Critical couplings of the tail 1/r⁶ + 1/r⁸ + 1/r¹⁰ outside a hard core in two dimensions, from Birman–Schwinger traces

In the continuum in two dimensions, H = −∇² − g v(r) (ħ = 1, mass ½), with v(r) = 1/r⁶ + 1/r⁸ + 1/r¹⁰ outside a hard core at r = 1, where the wavefunction vanishes. Bound states with |m| = 1 appear at couplings g₁ < g₂ < …. Bound the first two from the sums Tₙ = Σⱼ gⱼ⁻ⁿ, then repeat for |m| = 2 and for |m| = 3.

Bounds are rounded outwards (lower ones down, upper ones up). Percentages come from the printed numbers.

At zero energy the decaying radial function is f/r, with f″ − f′/r = −g v f and f(∞) = 1. It fits the core when the Jost function D(g) = f(1) vanishes. In f = Σ(−g)ⁿfₙ, with f₀ = 1, the step from v fₙ to fₙ₊₁ turns r^(−p) into r^(2−p)/((p − 2)p). With D = Σ(−g)ⁿdₙ:

v f₀ = 1/r⁶ + 1/r⁸ + 1/r¹⁰
f₁ = 1/(24r⁴) + 1/(48r⁶) + 1/(80r⁸)
d₁ = 1/24 + 1/48 + 1/80 = 3/40 = 0.075
v f₁ = 1/(24r¹⁰) + 1/(16r¹²) + 3/(40r¹⁴) + 1/(30r¹⁶) + 1/(80r¹⁸)
f₂ = 1/(1920r⁸) + 1/(1920r¹⁰) + 1/(2240r¹²) + 1/(6720r¹⁴) + 1/(23040r¹⁶)
d₂ = 1/1920 + 1/1920 + 1/2240 + 1/6720 + 1/23040 = 271/161280 ≈ 0.001680308
v f₂ = 1/(1920r¹⁴) + 1/(960r¹⁶) + 1/(672r¹⁸) + 1/(896r²⁰) + 103/(161280r²²) + 31/(161280r²⁴) + 1/(23040r²⁶)
f₃ = 1/(322560r¹²) + 1/(215040r¹⁴) + 1/(193536r¹⁶) + 1/(322560r¹⁸) + 103/(70963200r²⁰) + 31/(85155840r²²) + 1/(14376960r²⁴)
d₃ = 49547/2767564800 ≈ 0.00001790274
d₄ ≈ 1.112034×10⁻⁷, d₅ ≈ 4.519890×10⁻¹⁰, d₆ ≈ 1.295183×10⁻¹²

Decimals are shown rounded, and later steps use unrounded values. D is the determinant Π(1 − g/gⱼ) of a positive kernel, so T₁ = d₁, T₂ = d₁T₁ − 2d₂, and so on by Newton's identities:

T₂ = 9/1600 − 271/80640 = 913/403200 ≈ 0.002264385
T₃ = 913/5376000 − 271/2150400 + 49547/922521600 = 224897/2306304000 ≈ 0.00009751403
T₄ ≈ 7.313552×10⁻⁶ − 3.804863×10⁻⁶ + 1.342706×10⁻⁶ − 4.448136×10⁻⁷ ≈ 4.406581×10⁻⁶
T₅ ≈ 2.010984×10⁻⁷, T₆ ≈ 9.198060×10⁻⁹

Positivity means Tₙ^(−1/n) < g₁ < Tₙ₋₁/Tₙ. By Bonferroni's inequalities, the first zero of D cut off at order n is a lower bound for odd n and an upper one for even n. A validated node count gives 21.847454 < g₁ < 21.847455, and brackets give each printed bound's relative error, from the middle of that interval.

n | Tₙ^(−1/n) | Tₙ₋₁/Tₙ | zero at order n
1 | 13.3 (39%) | none | 13.3 (39%)
2 | 21.01 (3.8%) | 33.2 (52%) | none
3 | 21.72 (0.58%) | 23.3 (6.6%) | 21.00 (3.9%)
4 | 21.826 (0.098%) | 22.13 (1.3%) | 21.942 (0.43%)
5 | 21.8433 (0.019%) | 21.913 (0.30%) | 21.8416 (0.027%)
6 | 21.84660 (0.0039%) | 21.864 (0.076%) | 21.84773 (0.0013%)

Four traces also define a 2×2 Ritz problem, (T₁ − gT₂)(T₃ − gT₄) = (T₂ − gT₃)², or g² − 233.7637g + 4659.136 = 0. Its roots G₁ ≈ 22.0018 and G₂ ≈ 211.76 give g₁ ≤ 22.01, 1.7 times closer than T₃/T₄, and g₂ ≤ 212. Taking G₂⁻⁴ ≈ 4.97×10⁻¹⁰ out of T₄ raises that trace's bound from 21.82602 to g₁ ≥ 21.82663, which removes 2.8% of its error. Taking G₁⁻² ≈ 0.0020658 out of T₂ gives g₂ ≥ 70.9, which is 20% below the node count's g₂ ≈ 88.170.

For |m| = 2, the divisor is (p − 2)(p + 2):
v f₀ = 1/r⁶ + 1/r⁸ + 1/r¹⁰
f₁ = 1/(32r⁴) + 1/(60r⁶) + 1/(96r⁸)
d₁ = 1/32 + 1/60 + 1/96 = 7/120 ≈ 0.05833333
v f₁ = 1/(32r¹⁰) + 23/(480r¹²) + 7/(120r¹⁴) + 13/(480r¹⁶) + 1/(96r¹⁸)
f₂ = 1/(3072r⁸) + 23/(67200r¹⁰) + 7/(23040r¹²) + 13/(120960r¹⁴) + 1/(30720r¹⁶)
d₂ = 1/3072 + 23/67200 + 7/23040 + 13/120960 + 1/30720 = 10757/9676800 ≈ 0.001111628
d₃ ≈ 0.00001050244, d₄ ≈ 5.927108×10⁻⁸
T₂ = 49/14400 − 10757/4838400 = 5707/4838400 ≈ 0.001179522
T₃ = 5707/82944000 − 10757/165888000 + 73246807/2324754432000 ≈ 0.00003546783
T₄ ≈ 2.068957×10⁻⁶ − 1.311190×10⁻⁶ + 6.12643×10⁻⁷ − 2.37084×10⁻⁷ ≈ 1.133326×10⁻⁶
Then g² − 308.0054g + 8598.379 = 0, so 30.649 ≤ g₁ ≤ 31.05 and, from T₂, 83 ≤ g₂ ≤ 277.

For |m| = 3, the divisor is (p − 2)(p + 4):
v f₀ = 1/r⁶ + 1/r⁸ + 1/r¹⁰
f₁ = 1/(40r⁴) + 1/(72r⁶) + 1/(112r⁸)
d₁ = 1/40 + 1/72 + 1/112 = 241/5040 ≈ 0.04781746
v f₁ = 1/(40r¹⁰) + 7/(180r¹²) + 241/(5040r¹⁴) + 23/(1008r¹⁶) + 1/(112r¹⁸)
f₂ = 1/(4480r⁸) + 7/(28800r¹⁰) + 241/(1088640r¹²) + 23/(282240r¹⁴) + 1/(39424r¹⁶)
d₂ = 1/4480 + 7/28800 + 241/1088640 + 23/282240 + 1/39424 ≈ 0.0007945032
d₃ ≈ 6.755819×10⁻⁶, d₄ ≈ 3.499096×10⁻⁸
T₂ = 58081/25401600 − 1331989/838252800 = 146171/209563200 ≈ 0.0006975032
T₃ ≈ 0.000033352831 − 0.000037991123 + 0.000020267456 ≈ 0.00001562916
T₄ ≈ 7.473469×10⁻⁷ − 5.541685×10⁻⁷ + 3.230461×10⁻⁷ − 1.399638×10⁻⁷ ≈ 3.762607×10⁻⁷
Then g² − 390.1791g + 14353.53 = 0, so 40.37 ≤ g₁ ≤ 41.13 and, from T₂, 97 ≤ g₂ ≤ 350.

In these two cases node counts give g₁ ≈ 30.703 and 40.486, and g₂ ≈ 107.36 and 127.31, so g₂/g₁ goes from 4.04 to 3.50 and 3.14. Bargmann's 1/T₁ now falls short of g₁ by 44% and 48%, and T₂^(−1/2) by 5.2% and 6.5%. Since 41.13 < 70.9, the first |m| = 3 level binds before the second |m| = 1 level.